Bounding H² instead of H: the Majorana–Hubbard model on a graph of six sites and seven bonds

The γᵢ are Hermitian, with γᵢγⱼ + γⱼγᵢ = 2δᵢⱼ, and act on 8 states, of both fermion parities. A string is a Hermitian product such as iγ₁γ₂, and squares to 1. Enclose the lowest eigenvalue E₀ of
  (a) H = −2iγ₁γ₂ + iγ₂γ₃ + 3iγ₃γ₄ + 3iγ₃γ₅ + 3iγ₃γ₆ − 2iγ₄γ₆ − 2iγ₅γ₆ − γ₁γ₂γ₃γ₄
  (b) H = 2iγ₁γ₂ + 3iγ₂γ₃ + 2iγ₃γ₄ + 2iγ₃γ₅ − 2iγ₃γ₆ − 2iγ₄γ₆ − 2iγ₅γ₆ − γ₃γ₄γ₅γ₆

Bounds are rounded outwards (lower ones down, upper ones up). Percentages come from the rounded numbers as printed.

(a) A sum Σ aP of mutually anticommuting strings squares to Σ a², so it is at least −√(Σ a²). Splitting the terms into such groups,
  iγ₂γ₃ + 3iγ₃γ₄ + 3iγ₃γ₅ + 3iγ₃γ₆ ≥ −√(1 + 9 + 9 + 9) = −2√7
  −2iγ₄γ₆ − 2iγ₅γ₆ ≥ −√(4 + 4) = −2√2
  −2iγ₁γ₂ − γ₁γ₂γ₃γ₄ ≥ −3 (term by term)
and E₀ ≥ −3 − 2√2 − 2√7 ≥ −11.1200.

In H², only commuting pairs leave cross terms:
  2(−2iγ₁γ₂)(3iγ₃γ₄) = 12γ₁γ₂γ₃γ₄
  2(−2iγ₁γ₂)(3iγ₃γ₅) = 12γ₁γ₂γ₃γ₅
  2(−2iγ₁γ₂)(3iγ₃γ₆) = 12γ₁γ₂γ₃γ₆
  2(−2iγ₁γ₂)(−2iγ₄γ₆) = −8γ₁γ₂γ₄γ₆
  2(−2iγ₁γ₂)(−2iγ₅γ₆) = −8γ₁γ₂γ₅γ₆
  2(−2iγ₁γ₂)(−γ₁γ₂γ₃γ₄) = −4iγ₃γ₄
  2(iγ₂γ₃)(−2iγ₄γ₆) = 4γ₂γ₃γ₄γ₆
  2(iγ₂γ₃)(−2iγ₅γ₆) = 4γ₂γ₃γ₅γ₆
  2(iγ₂γ₃)(−γ₁γ₂γ₃γ₄) = 2iγ₁γ₄
  2(3iγ₃γ₄)(−2iγ₅γ₆) = 12γ₃γ₄γ₅γ₆
  2(3iγ₃γ₄)(−γ₁γ₂γ₃γ₄) = 6iγ₁γ₂
  2(3iγ₃γ₅)(−2iγ₄γ₆) = −12γ₃γ₄γ₅γ₆
  2(−2iγ₅γ₆)(−γ₁γ₂γ₃γ₄) = 4iγ₁γ₂γ₃γ₄γ₅γ₆
So H² = 41 + 12γ₁γ₂γ₃γ₄ + 12γ₁γ₂γ₃γ₅ + 12γ₁γ₂γ₃γ₆ − 8γ₁γ₂γ₄γ₆ − 8γ₁γ₂γ₅γ₆ − 4iγ₃γ₄ + 4γ₂γ₃γ₄γ₆ + 4γ₂γ₃γ₅γ₆ + 2iγ₁γ₄ + 6iγ₁γ₂ + 4iγ₁γ₂γ₃γ₄γ₅γ₆.

Grouping again,
  6iγ₁γ₂ + 4γ₂γ₃γ₄γ₆ + 4γ₂γ₃γ₅γ₆ ≤ √(36 + 16 + 16) = 2√17
  2iγ₁γ₄ − 4iγ₃γ₄ ≤ √(4 + 16) = 2√5
  12γ₁γ₂γ₃γ₄ + 12γ₁γ₂γ₃γ₅ + 12γ₁γ₂γ₃γ₆ ≤ √(144 + 144 + 144) = 12√3
  −8γ₁γ₂γ₄γ₆ − 8γ₁γ₂γ₅γ₆ ≤ √(64 + 64) = 8√2
  4iγ₁γ₂γ₃γ₄γ₅γ₆ ≤ 4
Thus H² ≤ 45 + 8√2 + 12√3 + 2√5 + 2√17 and E₀ ≥ −9.4772.

For an upper bound, start from the state with iγ₁γ₂ = iγ₅γ₆ = 1, iγ₃γ₄ = −1. With c = cos θ and s = sin θ, U = exp(iθG/2) has U†PU = cP + i·sPG if P anticommutes with G. Apply U for
  G = iγ₄γ₆, c₁ = 15/17, s₁ = 8/17
Only products of the fixed strings have nonzero means in the starting state, so ⟨iγ₁γ₂⟩ = 1, ⟨iγ₂γ₃⟩ = ⟨iγ₃γ₅⟩ = ⟨iγ₄γ₆⟩ = 0, ⟨iγ₃γ₄⟩ = −c₁ = −15/17, ⟨iγ₃γ₆⟩ = −s₁ = −8/17, ⟨iγ₅γ₆⟩ = ⟨γ₁γ₂γ₃γ₄⟩ = c₁ = 15/17. This gives ⟨H⟩ = −2 + 3·(−15/17) + 3·(−8/17) − 2·(15/17) − 15/17 = −148/17 ≤ −8.7058.

Hence −9.4772 ≤ E₀ ≤ −8.7058, a gap of 8.9% of the trial energy's depth below the spectrum's mean (at 0). Numerically (uncertified) E₀ ≈ −8.8870, so the lower bound has 77% of the slack.

(b) Grouping the terms,
  3iγ₂γ₃ + 2iγ₃γ₄ + 2iγ₃γ₅ − 2iγ₃γ₆ ≥ −√(9 + 4 + 4 + 4) = −√21
  −2iγ₄γ₆ − 2iγ₅γ₆ ≥ −√(4 + 4) = −2√2
  2iγ₁γ₂ − γ₃γ₄γ₅γ₆ ≥ −3 (term by term)
and E₀ ≥ −3 − 2√2 − √21 ≥ −10.4111.

The cross terms are
  2(2iγ₁γ₂)(2iγ₃γ₄) = −8γ₁γ₂γ₃γ₄
  2(2iγ₁γ₂)(2iγ₃γ₅) = −8γ₁γ₂γ₃γ₅
  2(2iγ₁γ₂)(−2iγ₃γ₆) = 8γ₁γ₂γ₃γ₆
  2(2iγ₁γ₂)(−2iγ₄γ₆) = 8γ₁γ₂γ₄γ₆
  2(2iγ₁γ₂)(−2iγ₅γ₆) = 8γ₁γ₂γ₅γ₆
  2(2iγ₁γ₂)(−γ₃γ₄γ₅γ₆) = −4iγ₁γ₂γ₃γ₄γ₅γ₆
  2(3iγ₂γ₃)(−2iγ₄γ₆) = 12γ₂γ₃γ₄γ₆
  2(3iγ₂γ₃)(−2iγ₅γ₆) = 12γ₂γ₃γ₅γ₆
  2(2iγ₃γ₄)(−2iγ₅γ₆) = 8γ₃γ₄γ₅γ₆
  2(2iγ₃γ₄)(−γ₃γ₄γ₅γ₆) = 4iγ₅γ₆
  2(2iγ₃γ₅)(−2iγ₄γ₆) = −8γ₃γ₄γ₅γ₆
  2(2iγ₃γ₅)(−γ₃γ₄γ₅γ₆) = −4iγ₄γ₆
  2(−2iγ₃γ₆)(−γ₃γ₄γ₅γ₆) = −4iγ₄γ₅
  2(−2iγ₄γ₆)(−γ₃γ₄γ₅γ₆) = 4iγ₃γ₅
  2(−2iγ₅γ₆)(−γ₃γ₄γ₅γ₆) = −4iγ₃γ₄
So H² = 34 − 8γ₁γ₂γ₃γ₄ − 8γ₁γ₂γ₃γ₅ + 8γ₁γ₂γ₃γ₆ + 8γ₁γ₂γ₄γ₆ + 8γ₁γ₂γ₅γ₆ − 4iγ₁γ₂γ₃γ₄γ₅γ₆ + 12γ₂γ₃γ₄γ₆ + 12γ₂γ₃γ₅γ₆ − 4iγ₄γ₅ − 4iγ₄γ₆ + 4iγ₅γ₆ − 4iγ₃γ₄ + 4iγ₃γ₅. Shifting H cancels iγ₄γ₆ and iγ₃γ₅: (H − 1)² = 35 − 8γ₁γ₂γ₃γ₄ − 8γ₁γ₂γ₃γ₅ + 8γ₁γ₂γ₃γ₆ + 8γ₁γ₂γ₄γ₆ + 8γ₁γ₂γ₅γ₆ − 4iγ₁γ₂γ₃γ₄γ₅γ₆ − 4iγ₁γ₂ + 12γ₂γ₃γ₄γ₆ + 12γ₂γ₃γ₅γ₆ − 6iγ₂γ₃ − 4iγ₄γ₅ + 4iγ₃γ₆ + 2γ₃γ₄γ₅γ₆ + 8iγ₅γ₆ − 8iγ₃γ₄.

Grouping again,
  −6iγ₂γ₃ − 8iγ₃γ₄ + 4iγ₃γ₆ ≤ √(36 + 64 + 16) = 2√29
  −8γ₁γ₂γ₃γ₄ − 4iγ₄γ₅ + 8γ₁γ₂γ₄γ₆ + 12γ₂γ₃γ₄γ₆ ≤ √(64 + 16 + 64 + 144) = 12√2
  −8γ₁γ₂γ₃γ₅ + 8γ₁γ₂γ₃γ₆ + 8γ₁γ₂γ₅γ₆ + 12γ₂γ₃γ₅γ₆ ≤ √(64 + 64 + 64 + 144) = 4√21
  −4iγ₁γ₂ + 8iγ₅γ₆ + 2γ₃γ₄γ₅γ₆ − 4iγ₁γ₂γ₃γ₄γ₅γ₆ ≤ 18 (term by term)
Thus (H − 1)² ≤ 53 + 12√2 + 4√21 + 2√29 and E₀ ≥ −8.9535.

For an upper bound, start from the state with iγ₁γ₂ = iγ₃γ₄ = −1, iγ₅γ₆ = 1. Apply U in turn for
  G = iγ₂γ₄, c₁ = 15/17, s₁ = 8/17
  G = iγ₄γ₆, c₂ = 12/13, s₂ = −5/13
Then ⟨iγ₁γ₂⟩ = −c₁ = −15/17, ⟨iγ₂γ₃⟩ = −s₁ = −8/17, ⟨iγ₃γ₄⟩ = −c₁c₂ = −180/221, ⟨iγ₃γ₅⟩ = ⟨iγ₄γ₆⟩ = 0, ⟨iγ₃γ₆⟩ = −c₁s₂ = 75/221, ⟨iγ₅γ₆⟩ = c₂ = 12/13, ⟨γ₃γ₄γ₅γ₆⟩ = c₁ = 15/17. This gives ⟨H⟩ = 2·(−15/17) + 3·(−8/17) + 2·(−180/221) − 2·(75/221) − 2·(12/13) − 15/17 = −1815/221 ≤ −8.2126.

Hence −8.9535 ≤ E₀ ≤ −8.2126, a gap of 9.0% of the trial energy's depth below the spectrum's mean (at 0). Numerically E₀ ≈ −8.3516, so the lower bound has 81% of the slack.